The order of the levels of the soft-core Coulomb potential

In the continuum in three dimensions, H = −½∇² + V(r) in atomic units, with V(r) = −1/√(r² + 900). A level's label starts with its number of radial nodes plus ℓ + 1. In what order do the lowest levels come, and how short a proof does each step have?

Bounds are rounded outwards (lower ones down, upper ones up), and each staircase's heights away from the curve that it bounds, sometimes with an extra margin. Gaps between levels come from the printed numbers.

At a fixed energy ε, w = √r times the radial function obeys w″ = Qw in the variable ln r, with Q = (ℓ + ½)² + 2r²(V − ε). By Sturm's theorem its zeros count the sector's levels below ε, and raising Q can only remove zeros. So a staircase above Q can prove that one level is below ε, and a staircase below Q that the next is above. The table lists consecutive levels from a validated integration, with the running number of states, not counting spin. It then gives the gap to the next level, between the middles of their intervals and relative to the lower one's binding energy, a separating ε, and the fewest steps found for the two staircases, with at most 60 each and round radii.

level | E between | states | gap | ε | steps
1s | −0.02557 and −0.02556 | 1 | 17% | −0.023 | 6 + 3
2p | −0.02124 and −0.02123 | 4 | 14% | −0.02 | 9 + 9
2s | −0.018243 and −0.018242 | 5 | 3.9% | −0.0179 | 54 + 16
3d | −0.017535 and −0.017534 | 10 | 12% | −0.0165 | 9 + 11
3p | −0.015384 and −0.015383 | 13 | 6.3% | −0.0147 | 21 + 16
4f | −0.014418 and −0.014417 | 20 | 6.9% | −0.0141 | 20 + 29
3s | −0.013416 and −0.013415 | 21 | 3.7% | – | none found
4d | −0.012916 and −0.012915 | 26 | 8.4% | −0.0122 | 16 + 9
5g | −0.01183 and −0.01182 | 35 | – | – | –

Two of these pairs of staircases are written out below. On a step of height ±k², let a be k times its length in ln r. Then y = w′/w becomes k(y + k tanh a)/(k + y tanh a) for +k², and k(y − k tan a)/(k + y tan a) for −k². A finite first step starts w at y = k, and the last step adds a zero if it's entered with y < −k. A wall is an infinitely high step, which starts w at zero or ends the count. Each row gives the radius where a step ends, its height (proved in interval arithmetic), a, the new y and the zeros so far. The proof itself uses unrounded a and y.

For 3d < −0.0165, Q = 6.25 + 0.033r² − 2r²/√(900 + r²), and a staircase above Q must give at least one zero:
r | height | a | y | zeros
13 | 6.26 | – | 2.502 | 0
17.5 | 1.49 | 0.3628 | 1.709 | 0
21.5 | −1.27 | 0.2320 | 1.062 | 0
25.5 | −3.54 | 0.3210 | 0.3674 | 0
39 | −5.32 | 0.9800 | −2.482 | 0
45 | −1.8 | 0.1920 | −4.283 | 0
53 | 6.7 | 0.4235 | −9.601 | 0
74 | 49.81 | 2.356 | 7.941 | 1
∞ | wall | – | – | 1

For 3p > −0.0165, Q = 2.25 + 0.033r² − 2r²/√(900 + r²), and a staircase below Q must give at most one zero:
r | height | a | y | zeros
6.2 | 1 | – | 1.000 | 0
9.2 | −0.4 | 0.2496 | 0.5978 | 0
11.5 | −1.7 | 0.2909 | 0.1824 | 0
14 | −3.2 | 0.3519 | −0.4573 | 0
16.5 | −4.7 | 0.3562 | −1.372 | 0
20 | −6.8 | 0.5016 | −3.938 | 0
43 | −10.7 | 2.504 | −0.8002 | 1
49 | −7.3 | 0.3529 | −2.015 | 1
56 | −2.1 | 0.1935 | −3.161 | 1
66 | 7 | 0.4347 | −4.065 | 1
∞ | 25.8 | – | k ≈ 5.079 | 1

For 4d < −0.0122, Q = 6.25 + 0.0244r² − 2r²/√(900 + r²), and a staircase above Q must give at least two zeros:
r | height | a | y | zeros
10.5 | 6.3 | – | 2.510 | 0
14 | 2.1 | 0.4169 | 1.831 | 0
16.5 | −0.8 | 0.1470 | 1.304 | 0
18.5 | −3 | 0.1982 | 0.8303 | 0
20.5 | −4.8 | 0.2249 | 0.3028 | 0
23 | −6.6 | 0.2956 | −0.4630 | 0
26.5 | −8.8 | 0.4202 | −1.922 | 0
39 | −11.7 | 1.322 | 12.70 | 1
51 | −18.2 | 1.144 | 0.4383 | 1
56 | −15.9 | 0.3729 | −1.076 | 1
61 | −12.4 | 0.3012 | −2.397 | 1
67 | −6.5 | 0.2392 | −3.916 | 1
74 | 2.8 | 0.1663 | −5.925 | 1
84 | 20.3 | 0.5711 | −11.20 | 1
110 | 89.3 | 2.548 | 10.92 | 2
∞ | wall | – | – | 2

For 5g > −0.0122, Q = 20.25 + 0.0244r² − 2r²/√(900 + r²), and a staircase below Q must give no zeros:
r | height | a | y | zeros
22.5 | 5.6 | – | 2.366 | 0
27.5 | 1.53 | 0.2482 | 1.820 | 0
32 | −1.46 | 0.1831 | 1.248 | 0
36 | −3.44 | 0.2185 | 0.7278 | 0
56 | −5.23 | 1.010 | −1.935 | 0
64 | −1.96 | 0.1869 | −2.979 | 0
75 | 4.29 | 0.3285 | −4.271 | 0
130 | 18.22 | 2.348 | −4.536 | 0
∞ | 179.26 | – | k ≈ 13.39 | 0